16 strictly correlated electrons in a power-law dot

In the continuous plane, 16 electrons have a density ρ ∝ (1 + r²/4)⁻⁵. Pairs at distance d repel with w = 1/d. V is the least mean repulsion of any plan, a joint distribution of the 16 positions with density ρ.

Bounds on V are rounded outwards (lower ones down, upper ones up), and percentages come from the printed numbers unless stated otherwise.

A first bound uses only ∫r²ρ = 16·(4/3) = 64/3. As Σ_{i<j} d² = 16Σ|r_i|² − |Σr_i|², the mean d² of the 120 pairs is at most (2/15)·(64/3) ≈ 2.84, and since w is falling and convex in d², V is at least 120 times w at that d²: V ≥ 71.

Upper bounds. The mean number N(r) within r is 1, 2, … at r = 0.255, 0.368, 0.462, 0.546, 0.627, 0.706, 0.787, 0.870, 0.958, 1.05, 1.16, 1.29, 1.44, 1.65, 2.00. Cut ρ into 1600 thin annuli of equal weight, deal them into 100 equally likely configurations, optimize each one's angles and rotate it at random. Placing electrons at N(r) = t, 1 + t, 2 + t, … for 0 < t < 1 gives V ≤ 105.581, the zigzag t, 2 − t, 2 + t, 4 − t, 4 + t, … gives 105.390, and annealing the deal gives 105.315 (6 s).

Lower bounds. Suppose w ≥ g = u(r) + u(r′) + Σ_{l≤L} K_l(r, r′) cos lθ at all radii and mutual angles θ, where each kernel K_l is positive semidefinite. Summed over all pairs and self-pairs, its term is a sum of squared multipole moments, which average at least those of ρ (zero for l > 0). So V ≥ 15∫ρu + ½∬ρρK₀ − ½Σ∫ρK_l(r, r). A semidefinite program finds g in 20 radial splines, and interval arithmetic checks it everywhere, lowering it slightly where needed. Gaps to the best plan are relative to its repulsion:
L | unknowns | V ≥ | gap | time | g at r = r′ = 0.87
0 | 210 | 73.987 | 30% | 4 s | 0.575
1 | 420 | 93.902 | 11% | 8 s | 0.810 + 0.347 cos θ
2 | 630 | 100.968 | 4.1% | 11 s | 0.945 + 0.536 cos θ + 0.165 cos 2θ
3 | 840 | 103.741 | 1.5% | 12 s | 1.034 + 0.667 cos θ + 0.269 cos 2θ + 0.084 cos 3θ
4 | 1050 | 104.781 | 0.51% | 15 s | 1.096 + 0.768 cos θ + 0.346 cos 2θ + 0.145 cos 3θ + 0.046 cos 4θ
6 | 1470 | 105.198 | 0.11% | 23 s | 1.151 + 0.858 cos θ + 0.421 cos 2θ + 0.205 cos 3θ + 0.091 cos 4θ + 0.033 cos 5θ + 0.008 cos 6θ
8 | 1890 | 105.202 | 0.11% | 31 s | 1.152 + 0.861 cos θ + 0.423 cos 2θ + 0.206 cos 3θ + 0.092 cos 4θ + 0.034 cos 5θ + 0.008 cos 6θ
Terms of g under 0.0005 in size are left out.

So 105.202 ≤ V ≤ 105.315. What follows is uncertified. In the best plan, multipole fluctuations account for 7% of the unrounded gap (l = 0), 9% (l = 1), 9% (l = 2), 3% (l = 3), 3% (l = 4) and 2% (l = 5). The rest is any other l, w − g on the plan's pairs, and discretization.

The bound's derivative approximates the Kantorovich potential v = δV/δρ; a trap −v would balance the repulsion. The last three columns are averages over the best plan, for an electron at r and for the count within r:
r | N(r) | ρ | v − v(2.8) | r² × outward force | distance to nearest neighbour | count's variance
0.11 | 0.19 | 5.0 | 15.2 | 0.03 | 0.46 | 0.2
0.2 | 0.62 | 4.8 | 14.9 | 0.19 | 0.43 | 0.2
0.39 | 2.22 | 4.2 | 13.8 | 1.18 | 0.47 | 0.5
0.54 | 3.93 | 3.6 | 12.5 | 2.63 | 0.52 | 0.1
0.67 | 5.54 | 3.0 | 11.3 | 4.35 | 0.53 | 0.6
0.8 | 7.16 | 2.4 | 10.0 | 6.18 | 0.57 | 0.4
0.94 | 8.80 | 1.9 | 8.70 | 8.11 | 0.61 | 0.9
1.1 | 10.44 | 1.4 | 7.29 | 10.04 | 0.69 | 0.7
1.3 | 12.09 | 0.87 | 5.74 | 11.94 | 0.77 | 0.3
1.6 | 13.79 | 0.43 | 3.90 | 13.61 | 0.95 | 0.5
2.3 | 15.45 | 0.075 | 1.17 | 14.99 | 1.4 | 0.3
2.8 | 15.79 | 0.022 | 0 | 15.21 | 1.8 | 0.2

How closely the rounded series for g follow w at r = r′ = 0.87:
θ | w | L = 1 | L = 2 | L = 4 | L = 8
15° | 4.403 | 1.145 | 1.606 | 2.263 | 2.550
30° | 2.221 | 1.111 | 1.492 | 1.911 | 2.026
45° | 1.502 | 1.055 | 1.324 | 1.491 | 1.499
60° | 1.149 | 0.984 | 1.131 | 1.139 | 1.144
75° | 0.944 | 0.900 | 0.941 | 0.916 | 0.942
90° | 0.813 | 0.810 | 0.780 | 0.796 | 0.813
105° | 0.724 | 0.720 | 0.663 | 0.723 | 0.722
120° | 0.664 | 0.637 | 0.595 | 0.661 | 0.661
150° | 0.595 | 0.509 | 0.563 | 0.581 | 0.593
180° | 0.575 | 0.463 | 0.574 | 0.575 | 0.574

Each program's dual is a relaxed pair distribution. In any plan 16 + 2⟨Σ_{i<j} cos lθ⟩ is a mean square, but these distributions need to keep it nonnegative only for l ≤ L:
l | L = 1 | L = 2 | L = 4 | L = 8 | plan
1 | 0.1 | 0.3 | 0.1 | 0.1 | 0.1
2 | −215 | 0.3 | 1.4 | 0.9 | 0.8
3 | 58 | −200 | 1.7 | 4 | 4
4 | 230 | 74 | 4 | 1.1 | 1.1
5 | −50 | 31 | −135 | 11 | 13
6 | −170 | 190 | 93 | 9 | 10